Certifying the spin gap of a pentagonal prism in the Hubbard model

The 10 sites have one orbital each, and the 15 bonds are 1–2–3–4–5, 6–7–8–9–10, 1–5, 1–6, 2–7, 3–8, 4–9, 5–10 and 6–10. The Hamiltonian is H = −t Σ hᵢⱼ + U Σ nᵢ↑nᵢ↓, where hᵢⱼ = Σσ (c†ᵢσ cⱼσ + h.c.) hops along a bond. Here t = −1 and U = 2, so energies are in units of |t|.

For eight electrons in this finite lattice model, E(S) is the lowest energy with total spin S. Which spin lies lowest, and by how much?

Bounds are rounded outwards (lower ones down, upper ones up). Gaps and percentages come from the rounded numbers.

The one-electron levels are −2.618 (twice), −0.618 (twice), −0.382 (twice), 1, 1.618 (twice) and 3, so eight free electrons close a shell below a gap of 0.236. The table has the first four of the five possible spins.

S | multiplets | free electrons | E(S) ≤ (Lanczos vector)
0 | 13,860 | −12.94 | −10.462
1 | 20,790 | −12.71 | −10.295
2 | 8,250 | −12.47 | −10.371
3 | 1,155 | −8.85 | −7.634

The trial states suggest Δ = E(2) − E(0) ≈ 0.091, but a positive lower bound on Δ needs a lower bound on E(2) above −10.462. We minimize ⟨H⟩ over moments for which ⟨A†B⟩ is a positive semidefinite matrix, and verify the dual solution in interval arithmetic. The sector enters as ⟨A†Z⟩ = 0 for Z = Σnᵢ − 8 and the total Sᶻ − S and S⁺, which annihilate a multiplet's top state. Moments are averaged over the 20 permutations of the sites that preserve H. Rung 0 draws A and B from 1, cᵢσ, nᵢ, nᵢ↑nᵢ↓, cᵢ↑cᵢ↓ and the spins Sᵢ, and each later rung adds a family, all together with adjoints, spin-rotated images and i ↔ j.

rung | added | moments | seconds | E(0) ≥ | E(2) ≥ | Δ ≥ | Δ ≤
0 | – | 32 and 53 | 0.09 | −12.945 | −12.473 | −2.011 | 2.574
1 | nᵢ↓cᵢ↑ on the 10 sites | 42 and 73 | 0.1 | −11.481 | −10.641 | −0.179 | 1.110
2 | Sᶻᵢcⱼ↑ + S⁻ᵢcⱼ↓ on the 15 bonds | 93 and 179 | 0.3 | −10.866 | −10.510 | −0.048 | 0.495
3 | Sᶻᵢcₖ↑ + S⁻ᵢcₖ↓ on the 20 pairs i, k two bonds apart | 210 and 439 | 1.7 | −10.769 | −10.474 | −0.012 | 0.398
4 | nᵢcⱼ↑ on the 15 bonds | 325 and 679 | 4.4 | −10.754 | −10.448 | 0.014 | 0.383
5 | c†ⱼ↓cᵢ↑cᵢ↓ on the 15 bonds | 470 and 976 | 7.6 | −10.740 | −10.423 | 0.039 | 0.369
6 | c†c and cc on all 45 pairs (the D, Q and G conditions) | 587 and 1280 | 14 | −10.589 | −10.401 | 0.061 | 0.218

Rung 4 is the first to prove Δ > 0, and the last bracket is 173% as wide as the expected gap. For the other spins, rung 6 gives E(1) ≥ −10.488 and rung 0 without the condition on S⁺ gives E(S) ≥ −8.855 for all S ≥ 3. That doesn't exclude them all. The differences of each rung's two lower bounds, 0.840, 0.356, 0.295, 0.306, 0.317 and 0.188 from rung 1 on, are only estimates. At rung 6, a rotation-invariant mixture with only ⟨S²⟩ ≥ 6 has 587 moments and gives E(2) ≥ −10.479, a loss of 0.078. Keeping Sᶻ = 2 but dropping the condition on S⁺ gives −10.402, a loss of 0.001.

Some uncertified moments at rung 6, beside the symmetry-averaged trial states', are:

moment | S = 0, optimum | S = 0, trial | S = 2, optimum | S = 2, trial
⟨Sᶻ₁⟩ | 0.000 | 0.000 | 0.200 | 0.200
⟨h₁₂⟩ | −1.075 | −1.150 | −0.824 | −0.827
⟨h₁₆⟩ | −0.296 | −0.174 | −0.776 | −0.779
electrons per orbital at −2.618 | 1.948 | 1.961 | 1.962 | 1.967
electrons per orbital at −0.618 | 1.589 | 1.746 | 1.000 | 0.998
electrons per orbital at −0.382 | 0.392 | 0.220 | 0.996 | 0.997
electrons per orbital at 1.000 | 0.062 | 0.072 | 0.026 | 0.020

For other values of U the first rungs give these lower bounds on Δ.

U | E(0) ≤ | E(2) ≤ | difference | rung 1 | rung 2 | rung 3 | rung 4 | rung 5 | rung 6
−8 | −36.108 | −25.301 | 10.807 | 9.933 | 10.067 | 10.144 | 10.318 | 10.455 | 10.556
−2 | −17.164 | −15.143 | 2.021 | 1.837 | 1.891 | 1.909 | 1.942 | 1.975 | 1.997
1 | −11.545 | −11.346 | 0.199 | 0.130 | 0.161 | 0.170 | 0.178 | 0.186 | 0.193
4 | −8.936 | −8.868 | 0.068 | −0.737 | −0.339 | −0.241 | −0.170 | −0.118 | −0.074
8 | −7.292 | −7.216 | 0.076 | −1.469 | −0.708 | −0.548 | −0.389 | −0.340 | −0.293
16 | −6.058 | −6.076 | −0.018 | −2.034 | −1.038 | −0.845 | −0.641 | −0.598 | −0.559